Is there a gap in a qutrit chain with the moves 02 ↔ 20, 10 ↔ 22 and 11 ↔ 21?

Each site of an infinite chain has the states |0⟩, |1⟩, |2⟩, and H = Σhᵢ, where hᵢ acts on 2 consecutive sites as P₁ + P₂ + P₃ + (1/2)P₄, with orthogonal projectors on
P₁: 3|02⟩ − 2|20⟩
P₂: |10⟩ − |22⟩
P₃: |11⟩ + 3|21⟩
P₄: |12⟩
Bound Δ, the infimum of the positive spectrum over all finite defects and domain walls between zero-energy states.

All bounds are rounded outwards (lower ones down, upper ones up). The percentage width comes from the printed bounds, as does the percentage after “at least”, which is rounded down.

Up to period 3, the repeating pattern on which no term acts is 0.

Upper bounds. H maps a finite defect in such patterns only to other shapes and positions of it, and any positive level among these is at least Δ (z is the Bloch phase per step, tried at ±1). A search of hundreds of defects for low levels gave this example:
- …000 2 000… only hops, in steps of 1. On it 13H = 13 − 6z − 6z⁻¹. At z = 1 this is 1/13.

On 3 sites, h₁+h₂ splits the strings on which it acts into connected classes:
002 020 200: [[9,−6,0], [−6,13,−6], [0,−6,4]]/13, eigenvalues 0, 7/13, 19/13
010 022 100 202 220: [[13,−13,0,0,0], [−13,31,0,−12,0], [0,0,13,0,−13], [0,−12,0,26,−12], [0,0,−13,−12,21]]/26, characteristic polynomial x(338x⁴ − 1352x³ + 1787x² − 870x + 115), eigenvalues 0, 0.207, 0.709, 1.29, 1.79
011 021 201: [[13,39,0], [39,207,−60], [0,−60,40]]/130, characteristic polynomial x(130x² − 260x + 49), eigenvalues 0, 0.211, 1.79
012: 1/2
101 111 121 211 221: [[5,0,0,0,−5], [0,2,3,3,0], [0,3,14,0,0], [0,3,0,10,3], [−5,0,0,3,14]]/10, characteristic polynomial 4000x⁵ − 18000x⁴ + 28000x³ − 17100x² + 3190x − 81, eigenvalues 0.0300, 0.266, 0.991, 1.48, …
102 110 120 122 210 222: [[155,0,−60,0,0,−65], [0,78,0,−65,39,0], [−60,0,105,0,0,0], [0,−65,0,130,0,0], [0,39,0,0,182,−65], [−65,0,0,0,−65,130]]/130, characteristic polynomial 4160x⁶ − 24960x⁵ + 57200x⁴ − 62600x³ + 33360x² − 7884x + 639, eigenvalues 0.170, 0.317, 0.745, 1.28, …
112 212: [[6,3], [3,14]]/10, eigenvalues 1/2, 3/2

Lower bounds. Let εₘ be the least nonzero level of m consecutive terms with open ends. Terms more than 1 apart commute, so their products are ≥ 0, and ‖h‖ ≤ 1. Squaring the block and adding its translates, as Knabe did, then gives Δ ≥ (mεₘ − 1)/(m − 1), which no length below makes positive. More flexibly, a semidefinite program makes Σᵢⱼhᵢhⱼ/(m − |i − j|) − γΣhᵢ/m + Y⊗1 − 1⊗Y ≥ 0 on the block, where Y acts on the excited states of m − 1 terms, within each class of strings that they connect. Over all translates Y cancels and only distant products are missing, so H² ≥ γH and Δ ≥ γ.
m | largest matrix | εₘ ≥ | in the class of | unknowns in Y | γ | seconds
2 | 6 | 0.0299 | 101 | 4 | fails (≈ −0.55) | 0.03
3 | 31 | 0.0200 | 0101 | 56 | fails (≈ −0.0055) | 0.07
4 | 115 | 0.00762 | 00101 | 702 | 0.0730 | 0.6
5 | 378 | 0.00208 | 000101 | 8924 | 0.0769230 | 99

What mattered at m = 4. Each version of that inequality is limited by a worst block state (uncertified), whose products at distance 0, 1, … add up to about the best γ, in units of its energy. With Y = 0 it has 7, 30, 44, 19% of its energy on successive terms, whereas Y forces equal shares.
version | % of its energy in the leading parts of h | products by distance | γ
Y = 0 | P₁: 57, P₃: 37, P₄: 5, P₂: 1 | 0.977, −1.273, ≈0, ≈0 | none
no products beyond distance 1 | P₁: 75, P₂: 23, P₃: 1, P₄: 1 | 0.996, −1.096 | none
full | P₁: 90, P₂: 7, P₃: 2, P₄: 1 | 0.9935, −0.9368, 0.0122, 0.0041 | 0.0730

So 0.0769230 ≤ Δ ≤ 1/13, a width of under 0.001% of the upper bound. The level ε₅ ≤ 0.00209, with 1, 7, 20, 51, 21% of its energy on successive terms, lies at least 97% below Δ: the ends put it inside the bulk gap.